Ground state of 5 logarithmic charges on the real line beside 1 fixed charge

5 classical unit charges move on the real line, with the pair energy −ln|x − x′|. Each also has the energy U(x) = x²/2 − (1/2)x − 3 ln|x|, from a displaced harmonic trap and a charge 3 fixed at 0. Find the lowest energy E₀, and how many charges lie on each side of 0.

Bounds, including the cost of any other n, are rounded outwards (lower ones down, upper ones up). Gaps come from the printed bounds.

With the order fixed, and the number n of charges left of 0, every term is convex, so the energy lies above its tangent plane and a stationary point is that sector's minimum. Following Stieltjes, let y = Π(x − x_i). The force on x_i from the other mobile charges is y″/(2y′), and must equal U′ = x − 1/2 − 3/x. So xy″ + (−2x² + x + 6)y′ vanishes at all 5 zeros of y, and is a multiple of y. The leading power fixes the factor as −10x + λ, with λ still free.

Moving −10xy to the left leaves a tridiagonal eigenvalue problem for λ:
1 ↦ 10x
x ↦ 8x² + x + 6
x² ↦ 6x³ + 2x² + 14x
x³ ↦ 4x⁴ + 3x³ + 24x²
x⁴ ↦ 2x⁵ + 4x⁴ + 36x³
x⁵ ↦ 5x⁵ + 50x⁴
The leading minors of λ minus this matrix, by the three-term recursion, are
λ
λ² − λ − 60
λ³ − 3λ² − 170λ + 120
λ⁴ − 6λ³ − 305λ² + 774λ + 8280
λ⁵ − 10λ⁴ − 425λ³ + 2426λ² + 29664λ − 50400
λ⁶ − 15λ⁵ − 475λ⁴ + 5151λ³ + 48034λ² − 276120λ − 576000

The last has 6 real roots. Each gives a y with a different n, as isolating its zeros in interval arithmetic shows, so every sector is covered. Σx and E use the unrounded zeros.
λ | Σx | zeros | n | E, at least
−17.461 | 11.23 | 0.854, 1.488, 2.168, 2.917, 3.802 | 0 | −3.0819
−9.49 | 7.245 | −1.986, 1.118, 1.866, 2.662, 3.586 | 1 | −7.3630
−1.692 | 3.346 | −2.405, −1.419, 1.473, 2.358, 3.339 | 2 | −8.453074
6.191 | −0.596 | −2.711, −1.814, −1.046, 1.943, 3.032 | 3 | −6.4951
14.392 | −4.696 | −2.969, −2.119, −1.413, −0.789, 2.594 | 4 | −1.4264
23.059 | −9.03 | −3.2, −2.383, −1.711, −1.125, −0.611 | 5 | 6.9997
Each sector attains its E, so −8.453074 ≤ E₀ ≤ −8.453073, with n = 2. Any other n costs at least 1.0 more. For n = 2, y ≈ x⁵ − 3.346x⁴ − 7.739x³ + 26.13x² + 11.16x − 39.58.

Cluster bounds, for comparison. Averaging over all subsets of m charges, E is 20/(m(m − 1)) times the mean energy of a subset in the weaker field tU, with t = (m − 1)/4. The same equation gives a subset's minimum. The last column is the gap per pair, relative to the unit coupling.
m | t | best positions | minimum | factor | lower bound | gap
2 | 1/4 | −1.938, 2.561 | −1.49395 | 10 | −14.940 | 65%
3 | 1/2 | −1.971, 1.614, 3.148 | −3.39145 | 10/3 | −11.305 | 29%
4 | 3/4 | −2.453, −1.321, 1.822, 3.079 | −5.38018 | 5/3 | −8.967 | 5.1%